Bounds on the width of the lowest band of a planar rotor in the potential −10 cos φ + 10 cos 2φ − 5 cos 4φ

A planar rotor has H = (n − g)² + V in units of its rotational constant, with V = −10 cos φ + 10 cos 2φ − 5 cos 4φ and n = −i d/dφ on functions of period 2π. A flux of g quanta threads its ring. Bound the width of the lowest band, Δ, which is the ground energy at g = ½ minus that at g = 0.

Bounds, including derived ones, are rounded outwards (lower ones down, upper ones up). The relative width of Δ's interval comes from the printed numbers.

Gauging g away makes ψ periodic at g = 0 and antiperiodic at g = ½. Let E₀ be the lowest periodic level, and E₊ and E₋ the lowest even and odd antiperiodic ones, so that Δ = min(E₊, E₋) − E₀. In z = cos φ, V = −40z⁴ + 60z² − 10z − 15. Each of these states has the sign of a known function G, so μₜ = ∫zᵗ Gψ dφ are moments of a positive measure (Handy and Bessis). Write (H − E)Gh = GR, with primes for d/dz. Then ∫GRψ = 0 for h = zᵗ is their recursion, and their Hankel minors are nonnegative.
For E₀, with G = 1 and μ₀ = 1:
  R = (z² − 1)h″ + zh′ + (−40z⁴ + 60z² − 10z − 15 − E)h
  −40μₜ₊₄ + 60μₜ₊₂ − 10μₜ₊₁ + [(t² − 15) − E]μₜ − t(t − 1)μₜ₋₂ = 0
  μ₄ = −0.375 − 0.025E − 0.25μ₁ + 1.5μ₂
  μ₅ = −0.35μ₁ − 0.025Eμ₁ − 0.25μ₂ + 1.5μ₃
  μ₆ = (−49 − 3E − 30μ₁ + 158μ₂ − 2Eμ₂ − 20μ₃)/80
  μ₂μ₄ − μ₃² = −0.375μ₂ − 0.025Eμ₂ − 0.25μ₁μ₂ + 1.5μ₂² − μ₃² ≥ 0
For E₊, with G = cos(φ/2) and μ₀ = 1:
  R = (z² − 1)h″ + (2z − 1)h′ + (−40z⁴ + 60z² − 10z − 14.75 − E)h
  −40μₜ₊₄ + 60μₜ₊₂ − 10μₜ₊₁ + [0.25(4t² + 4t − 59) − E]μₜ − tμₜ₋₁ − t(t − 1)μₜ₋₂ = 0
  μ₄ = (−59 − 4E − 40μ₁ + 240μ₂)/160
  μ₅ = (−4 − 51μ₁ − 4Eμ₁ − 40μ₂ + 240μ₃)/160
  μ₆ = (−193 − 12E − 136μ₁ + 650μ₂ − 8Eμ₂ − 80μ₃)/320
  μ₂μ₄ − μ₃² = (−59μ₂ − 4Eμ₂ − 40μ₁μ₂ + 240μ₂² − 160μ₃²)/160 ≥ 0
For E₋, with G = sin(φ/2) and μ₀ = 1:
  R = (z² − 1)h″ + (2z + 1)h′ + (−40z⁴ + 60z² − 10z − 14.75 − E)h
  −40μₜ₊₄ + 60μₜ₊₂ − 10μₜ₊₁ + [0.25(4t² + 4t − 59) − E]μₜ + tμₜ₋₁ − t(t − 1)μₜ₋₂ = 0
  μ₄ = (−59 − 4E − 40μ₁ + 240μ₂)/160
  μ₅ = (4 − 51μ₁ − 4Eμ₁ − 40μ₂ + 240μ₃)/160
  μ₆ = (−193 − 12E − 104μ₁ + 650μ₂ − 8Eμ₂ − 80μ₃)/320
  μ₂μ₄ − μ₃² = (−59μ₂ − 4Eμ₂ − 40μ₁μ₂ + 240μ₂² − 160μ₃²)/160 ≥ 0

An h with R > 0 contradicts this, and so excludes E. For G = 1 and E = −7.8,
  h = z⁶ − 0.7z⁵ − 2z⁴ + z³ + 1.6z² − 0.44z − 0.497
  h′ = 6z⁵ − 3.5z⁴ − 8z³ + 3z² + 3.2z − 0.44
  h″ = 30z⁴ − 14z³ − 24z² + 6z + 3.2
  R = −40z¹⁰ + 28z⁹ + 140z⁸ − 92z⁷ − 148.2z⁶ + 85.14z⁵ + 58.28z⁴ − 26.6z³ − 6.54z² + 1.698z + 0.3784
R is positive for −1 < z < 1, with minimum 0.0074 at z ≈ 0.414. Here h changes sign at z ≈ −0.678. Kept only where h < 0, so that hR < 0, the test function is a trial state of energy below E, so E₀ < −7.8.
For G = cos(φ/2) and E = −9.6,
  h = −z⁶ + 3z⁴ − 0.5z³ − 2.4z² + 0.22z + 0.874
  h′ = −6z⁵ + 12z³ − 1.5z² − 4.8z + 0.22
  h″ = −30z⁴ + 36z² − 3z − 4.8
  R = 40z¹⁰ − 180z⁸ + 30z⁷ + 239.15z⁶ − 62.8z⁵ − 99.41z⁴ + 21.775z³ + 13.7z² − 1.633z + 0.0789
R is positive for −1 < z < 1, with minimum 0.033 at z ≈ 0.0549. As h > 0 too, the local energy E + R/h exceeds E, and E₊ > −9.6 (Barta).
The table has the best bounds found as more moments are used, each with an exactly checked h. Diagonalization guides the search for E.

moments up to | E₀ | E₊ | E₋ | Δ | seconds
z⁴ | [−15.5, 16.5] | [−15.2, 16.8] | [−15.2, 16.7] | ≤ 32.2 | 0.06
z⁶ | [−13.8, −0.4] | [−13.5, −0.5] | [−13.7, 1.4] | ≤ 13.3 | 0.07
z⁸ | [−10.5, −4.7] | [−10.4, −5.0] | [−10.4, −4.2] | ≤ 5.5 | 0.1
z¹⁰ | [−9.5, −8.0] | [−9.4, −8.0] | [−9.5, −7.9] | ≤ 1.5 | 0.09
z¹² | [−8.90, −8.59] | [−8.88, −8.61] | [−8.89, −8.53] | ≤ 0.29 | 0.1
z¹⁶ | [−8.7576, −8.7490] | [−8.7565, −8.7501] | [−8.727, −8.716] | ≤ 0.0075 | 0.2
z²⁰ | [−8.75349, −8.75335] | [−8.753381, −8.753302] | [−8.72154, −8.72137] | ≤ 0.000188 | 0.3
z²⁴ | [−8.7534213, −8.7534198] | [−8.75334199, −8.75334139] | [−8.7214552, −8.7214537] | [0.00007781, 0.00007991] | 0.4
z²⁸ | [−8.7534205462, −8.7534205368] | [−8.7533416893, −8.7533416862] | [−8.7214544217, −8.7214544131] | [0.0000788475, 0.0000788600] | 0.6

The last interval for Δ has a width of 1.6×10⁻⁴ times its midpoint. At g = ½ the ground state is even about φ = 0 in this gauge, and the first excitation energy lies in [0.0318872645, 0.0318872762].

The same method gives Δ as the moment of inertia is scaled, with V and the unit of energy kept. The factors 2 and 3 were not tried, as diagonalization gives too small a Δ there.

factor | Δ
0.5 | [0.00401786, 0.00401801]
1 | [0.0000788475, 0.0000788600]